A moment bootstrap for the pair-hopping model on a two-dimensional net with four-rings, hexagons and three sites per cell at n = 1

Spin-½ electrons move on an infinite two-dimensional lattice with sites A, B and C in each cell. Each cell's bonds, with the far end's cell offset in brackets, are of two types:
  α: A–C, B–C, A–C(0,1), C–B(0,1)
  β: A–B(1,1)
Coordination numbers are 3 for A and B, and 4 for C.

  H = Σ_bonds [−t T_ij − W P_ij] + Σ_sites (U/2) q_i²,

with T_ij = Σ_σ (c†_iσ c_jσ + h.c.), q_i = n_i − 1 and P_ij = c†_i↑ c†_i↓ c_j↓ c_j↑ + h.c. Here t = 1, W = −1 and U = 4. There is n = 1 electron per site, and e is the ground-state energy per site. Which families of operators raise the lower bound on e most?

Bounds on e are rounded outwards (lower ones down, upper ones up). Gaps and percentages come from the rounded bounds.

For any operators O_a, the matrix ⟨O_a† O_b⟩ is positive semidefinite. The expectation values (moments) of a ground state averaged over the symmetries of H, particle–hole included, obey this. So the least energy of all symmetric moments that do, and that have the given density, is a lower bound, which a sum of squares certifies. Sites are named by position, so B10 is site B of cell (1,0). The equations of motion
  [c↑(A00), H] = 4(n↓(A00) − ½) c↑(A00) − [c↑(C00) + c↑(C01) + c↑(B11)] + c†↓(A00) [c↓(C00) c↑(C00) + c↓(C01) c↑(C01) + c↓(B11) c↑(B11)],
  [c↑(C01), H] = −[c↑(A00) + c↑(A01) + c↑(B01) + c↑(B02)] + 4(n↓(C01) − ½) c↑(C01) + c†↓(C01) [c↓(A00) c↑(A00) + c↓(A01) c↑(A01) + c↓(B01) c↑(B01) + c↓(B02) c↑(B02)]
suggest which O to try.

Positive density matrices on single bonds, kept throughout, give e ≥ −1.9710. At that optimum the amplitudes g = ⟨c†_i↑ c_j↑⟩ around site C have Σg² = 4 × 0.4381² ≈ 0.768, above Pauli's limit ⟨n↑⟩(1 − ⟨n↑⟩) = 0.500 × 0.500 ≈ 0.250. Operators are taken from windows: those of radius 0 to 3, counted in bonds, around the sites A00 C00 hold 2, 7, 15 and 27 sites. Taking as O every c_i and c†_i in the largest window gives −1.3388. That optimum has Σg² = 4 × 0.2249² ≈ 0.202. The site is empty, spin up, spin down or doubly occupied with probabilities 0.042, 0.458, 0.458 and 0.042, for which Cauchy–Schwarz allows 0.458(√0.042 + √0.042)² ≈ 0.077, so no state has these moments. Adding b_iσ = (2n_i,−σ − 1)c_iσ gives −1.1481. With windows of radius 0, 1, 2 and 3 this bound is −1.9710, −1.2573, −1.1760 and −1.1481.

Upper bounds come from trial states. Uncorrelated sites, filled at random so as to minimize just the on-site terms, have energy 0. A Hartree–Fock state in a doubled cell (local spins up to 0.40, hardly any net spin) gives e ≤ −0.6047. Separate strips holding 9/10 of the bonds, in matrix-product states of bond dimension 120, give e ≤ −0.6240. A gap is the distance from a lower bound to −0.6240, relative to the energy 0.6240 gained over the uncorrelated sites.

Each round now tries every remaining family and keeps the best. One-site operators fill the window of radius 2, and the others that of radius 1, which has 7 bonds. Here a pair i, j is a bond; l is two bonds from i; S is the spin. Adjoints and all spin components are included. The 4-site ρ is the density matrix of the sites A00 C00 C01 B11. A ground state also has ⟨[H, O]⟩ = 0, which is tried for number-conserving O of low degree whose equation needs no new moments. Each entry is the rise of the rounded lower bound, in percent of the distance 0.5241 from −1.1481 to the upper bound, and 0 stands for anything under 0.05.
family | new moments at first | round 1 | round 2 | round 3 | round 4 | round 5 | round 6
{n_i, n_i², S_i, c†_i c_j} | 142 | 30.8 | 0.4 | 0.3 | 0.2 | 0.1 | 0.1
{c_i c_i, c_i c_j} | 47 | 1.8 | 0 | 0 | 0.6 | 0.4 | 0.4
q_i c_j | 117 | 30.4 | 2.8 | 1.7 | 1.6 | kept | kept
S_i c_j | 128 | 36.3 | 10.9 | kept | kept | kept | kept
c†_i c_j c_j | 116 | 45.0 | 6.4 | 1.8 | kept | kept | kept
S_i S_j | 27 | 14.7 | 0 | 0 | 0 | 0 | 0
q_i q_j | 16 | 0 | 0 | 0 | 0 | 0 | 0
S_i b_j | 128 | 29.8 | 1.4 | 0.9 | 1.1 | 0.8 | kept
q_i b_j | 117 | 14.2 | 2.3 | 0.9 | 0.5 | 0.3 | 0.5
c†_i c_l | 92 | 0 | 0 | 0 | 0 | 0.1 | 0
c_i c_l | 54 | 0 | 0 | 0 | 0 | 0 | 0
4-site ρ | 256 | 51.3 | kept | kept | kept | kept | kept
⟨[H, O]⟩ = 0 | 0 | no equations | 1.4 | 0.2 | 0.3 | 0.3 | 0.2
Once 4-site ρ is in, the gain from ⟨[H, O]⟩ = 0 grows from 0% to 1.4%. Once c†_i c_j c_j is in, the gain from {c_i c_i, c_i c_j} grows from 0% to 0.6%. Most of what c†_i c_j c_j offered in round 1 is also supplied by 4-site ρ. Most of what {n_i, n_i², S_i, c†_i c_j} offered in round 1 is also supplied by 4-site ρ.

In the ladder each row adds to those above it. The last columns are some uncertified means at one optimum. Sums and limits use their unrounded values.
added | moments | largest matrix | seconds for this solve alone | lower bound | gap | q_i² on A and B | T_ij on α | P_ij on α | T_ij on β | S_i·S_j on α | Σg² | its Cauchy–Schwarz limit
bonds only | 14 | 4 | <0.1 | −1.9710 | 216% | 0.259 | 1.752 | 0.259 | 1.752 | −0.556 | 0.768 | 0.192
c_i | 38 | 27 | <0.1 | −1.3388 | 115% | 0.085 | 0.900 | 0.026 | 1.113 | −0.687 | 0.202 | 0.077
b_i | 96 | 54 | <0.1 | −1.1481 | 84% | 0.305 | 0.834 | −0.180 | 1.155 | −0.521 | 0.174 | 0.212
4-site ρ | 352 | 54 | 0.4 | −0.8793 | 41% | 0.220 | 0.796 | 0.009 | 0.924 | −0.216 | 0.158 | 0.187
S_i c_j | 470 | 68 | 0.4 | −0.8223 | 32% | 0.240 | 0.766 | 0.009 | 0.968 | −0.202 | 0.147 | 0.191
c†_i c_j c_j | 602 | 82 | 0.6 | −0.8128 | 30% | 0.223 | 0.753 | 0.021 | 0.957 | −0.208 | 0.142 | 0.186
q_i c_j | 750 | 96 | 1 | −0.8045 | 29% | 0.215 | 0.745 | 0.028 | 0.957 | −0.210 | 0.139 | 0.186
S_i b_j | 951 | 110 | 2 | −0.8004 | 28% | 0.221 | 0.748 | 0.027 | 0.969 | −0.201 | 0.140 | 0.189
q_i b_j | 1138 | 124 | 1 | −0.7979 | 28% | 0.221 | 0.748 | 0.029 | 0.968 | −0.204 | 0.140 | 0.189
all the others at once | 1552 | 124 | 3 | −0.7939 | 27% | 0.229 | 0.756 | 0.033 | 0.991 | −0.192 | 0.143 | 0.192
A spin with four neighbours has Σ_j S_i·S_j ≥ −1.5. In the row 'b_i', site C holds a spin with probability 0.694, which allows −1.041, yet the sum is −2.082. The later rows respect this to 0.01 at that site.

From the bound −0.7979 after round 6, leaving out c_i costs 0.1291; b_i costs 0.0552; S_i c_j costs 0.0292; c†_i c_j c_j costs 0.0090; q_i c_j costs 0.0074; 4-site ρ costs 0.0058; S_i b_j costs 0.0052; q_i b_j costs 0.0025.

The gap 0.1699 of the best bound splits among the terms of H by the difference of their uncertified means:
term | coefficient per site | mean in the bound | in the best trial state | part of the gap
q_i² on A and B | 4/3 | 0.229 | 0.171 | −0.077
q_i² on C | 2/3 | 0.260 | 0.224 | −0.024
T_ij on α bonds | −4/3 | 0.756 | 0.680 | 0.101
P_ij on α bonds | 4/3 | 0.033 | 0.043 | 0.013
T_ij on β bonds | −1/3 | 0.991 | 0.490 | 0.167
P_ij on β bonds | 1/3 | 0.067 | 0.037 | −0.010

Result: −0.7939 ≤ e ≤ −0.6240, a gap of 27%. The best mean-field energy found, −0.6047, is too high by 0.0193 to 0.1892.